Temple's inequality by Wick ordering in two dimensions

(a) A particle in two dimensions has H = −∇² + V with V = x⁴/4 + 2y⁴ − x²y + 4y² (ħ²/2m = 1). E₀ is its lowest energy. Enclose E₀ from the mean and variance of H in a Gaussian.
(b) As in (a), with V = x⁴/4 + 2y⁴ − x²y + x² + 4y².
(c) As in (a), with V = x⁴/4 + 2y⁴ − x²y + 4x² + 4y².

Bounds are rounded outwards (lower ones down, upper ones up), and energy variances are rounded up. Gaps and percentages come from the rounded numbers as printed.

(a) The ground state is unchanged by every reversal of coordinates that keeps V; let E₁ be the next such level. With V₀ = 9x²/16 + 49y²/16,
  V − V₀ = (1/4)(x² − y² − y − 11/8)² + (7/4)(y² − y/7 − 1/7)² + (1/2)(xy − x/2)² + (13/28)(y − 85/104)² − 681/832
V₀'s first such excited state is the one that grows as x² times its Gaussian, at 3/4 + 7/4 + 3/2 + 3/2 = 11/2, so E₁ ≥ 11/2 − 681/832 > 23/5 = ρ. If E₁ ≥ ρ, then (H − E₀)(H − ρ) ≥ 0, so a state of mean energy η < ρ and variance σ² gives Temple's bounds η − σ²/(ρ − η) ≤ E₀ ≤ η.

If a Gaussian φ² gives x the variance α, the Wick powers :x²: = x² − α, :x³: = x³ − 3αx and :x⁴: = x⁴ − 6αx² + 3α² are orthogonal, with ⟨(:xⁿ:)²⟩ = n!αⁿ. Mixed powers are their products. In them, the constant term of Hφ/φ is η and the rest gives σ².

Take φ = e^(−x²/2 − 3y²/2), with variances (1/2, 1/6). Then
  Hφ/φ = x⁴/4 + 2y⁴ − x²y − x² − 5y² + 4
    = (1/4):x⁴: + 2:y⁴: − :x²y: − (1/4):x²: − 3:y²: − (1/2):y: + 145/48
  σ² = (1/4)²(3/2) + 2²(1/54) + (1/12) + (1/4)²(1/2) + 3²(1/18) + (1/2)²(1/6) ≤ 0.825
with 61% of that from :y²:. So η = 145/48 and E₀ ≥ 145/48 − 0.825/(23/5 − 145/48) = 45451/18192 > 2.498.

Take φ = e^(−x²/2 − 5y²/4), with variances (1/2, 1/5). Then
  Hφ/φ = x⁴/4 + 2y⁴ − x²y − x² − 9y²/4 + 7/2
    = (1/4):x⁴: + 2:y⁴: − :x²y: − (1/4):x²: + (3/20):y²: − (1/2):y: + 1191/400
  σ² = (1/4)²(3/2) + 2²(24/625) + (1/10) + (1/4)²(1/2) + (3/20)²(2/25) + (1/2)²(1/5) ≤ 0.431
with 36% of that from :y⁴:. So η = 1191/400 and E₀ ≥ 1191/400 − 0.431/(23/5 − 1191/400) > 2.711.

So 2.711 ≤ E₀ ≤ 2.978, a gap of 9.1% of the zero-point energy. Numerically (uncertified) E₀ ≈ 2.9250. On the same scale the lower bounds 2.498 and 2.711 miss it by 15% and 7.3%, and the upper bounds 3.021 and 2.978 by 3.3% and 1.8%.

(b) With V₀ = x² + 4y²,
  V − V₀ = (1/4)(x² − 2y)² + 2(y² − 1/4)² − 1/8
V₀'s first such excited state is the one that grows as x² times its Gaussian, at 1 + 2 + 2 + 2 = 7, so E₁ ≥ 7 − 1/8 = 55/8 = ρ.

Take φ = e^(−x²/2 − 3y²/2), with variances (1/2, 1/6). Then
  Hφ/φ = x⁴/4 + 2y⁴ − x²y − 5y² + 4
    = (1/4):x⁴: + 2:y⁴: − :x²y: + (3/4):x²: − 3:y²: − (1/2):y: + 169/48
  σ² = (1/4)²(3/2) + 2²(1/54) + (1/12) + (3/4)²(1/2) + 3²(1/18) + (1/2)²(1/6) ≤ 1.08
with 46% of that from :y²:. So η = 169/48 and E₀ ≥ 169/48 − 1.08/(55/8 − 169/48) > 3.198.

Take φ = e^(−2x²/3 − 4y²/3), with variances (3/8, 3/16). Then
  Hφ/φ = x⁴/4 + 2y⁴ − x²y − 7x²/9 − 28y²/9 + 4
    = (1/4):x⁴: + 2:y⁴: − :x²y: − (31/144):x²: − (31/36):y²: − (3/8):y: + 881/256
  σ² = (1/4)²(243/512) + 2²(243/8192) + (27/512) + (31/144)²(9/32) + (31/36)²(9/128) + (3/8)²(3/16) ≤ 0.293
with 40% of that from :y⁴:. So η = 881/256 and E₀ ≥ 881/256 − 0.293/(55/8 − 881/256) > 3.356.

So 3.356 ≤ E₀ ≤ 3.442, a gap of 2.5% of the zero-point energy. Numerically (uncertified) E₀ ≈ 3.4133. On the same scale the lower bounds 3.198 and 3.356 miss it by 6.3% and 1.7%, and the upper bounds 3.521 and 3.442 by 3.2% and 0.84%.

(c) With V₀ = 9x²/4 + 25y²/4,
  V − V₀ = (1/4)(x² − 2y² + 3/2)² + (y² − 3/8)² + (xy − x/2)² + 3x²/4 − 45/64
V₀'s first such excited state is the one that grows as y times its Gaussian, at 3/2 + 5/2 + 5 = 9, so E₁ ≥ 9 − 45/64 > 41/5 = ρ.

Take φ = e^(−x² − 3y²/2), with variances (1/4, 1/6). Then
  Hφ/φ = x⁴/4 + 2y⁴ − x²y − 5y² + 5
    = (1/4):x⁴: + 2:y⁴: − :x²y: + (3/8):x²: − 3:y²: − (1/4):y: + 841/192
  σ² = (1/4)²(3/32) + 2²(1/54) + (1/48) + (3/8)²(1/8) + 3²(1/18) + (1/4)²(1/6) ≤ 0.629
with 79% of that from :y²:. So η = 841/192 and E₀ ≥ 841/192 − 0.629/(41/5 − 841/192) > 4.215.

Take φ = e^(−x² − 5y²/4), with variances (1/4, 1/5). Then
  Hφ/φ = x⁴/4 + 2y⁴ − x²y − 9y²/4 + 9/2
    = (1/4):x⁴: + 2:y⁴: − :x²y: + (3/8):x²: + (3/20):y²: − (1/4):y: + 6939/1600
  σ² = (1/4)²(3/32) + 2²(24/625) + (1/40) + (3/8)²(1/8) + (3/20)²(2/25) + (1/4)²(1/5) ≤ 0.217
with 71% of that from :y⁴:. So η = 6939/1600 and E₀ ≥ 6939/1600 − 0.217/(41/5 − 6939/1600) > 4.280.

So 4.280 ≤ E₀ ≤ 4.337, a gap of 1.3% of the zero-point energy. Numerically (uncertified) E₀ ≈ 4.3244. On the same scale the lower bounds 4.215 and 4.280 miss it by 2.5% and 1.0%, and the upper bounds 4.381 and 4.337 by 1.3% and 0.29%.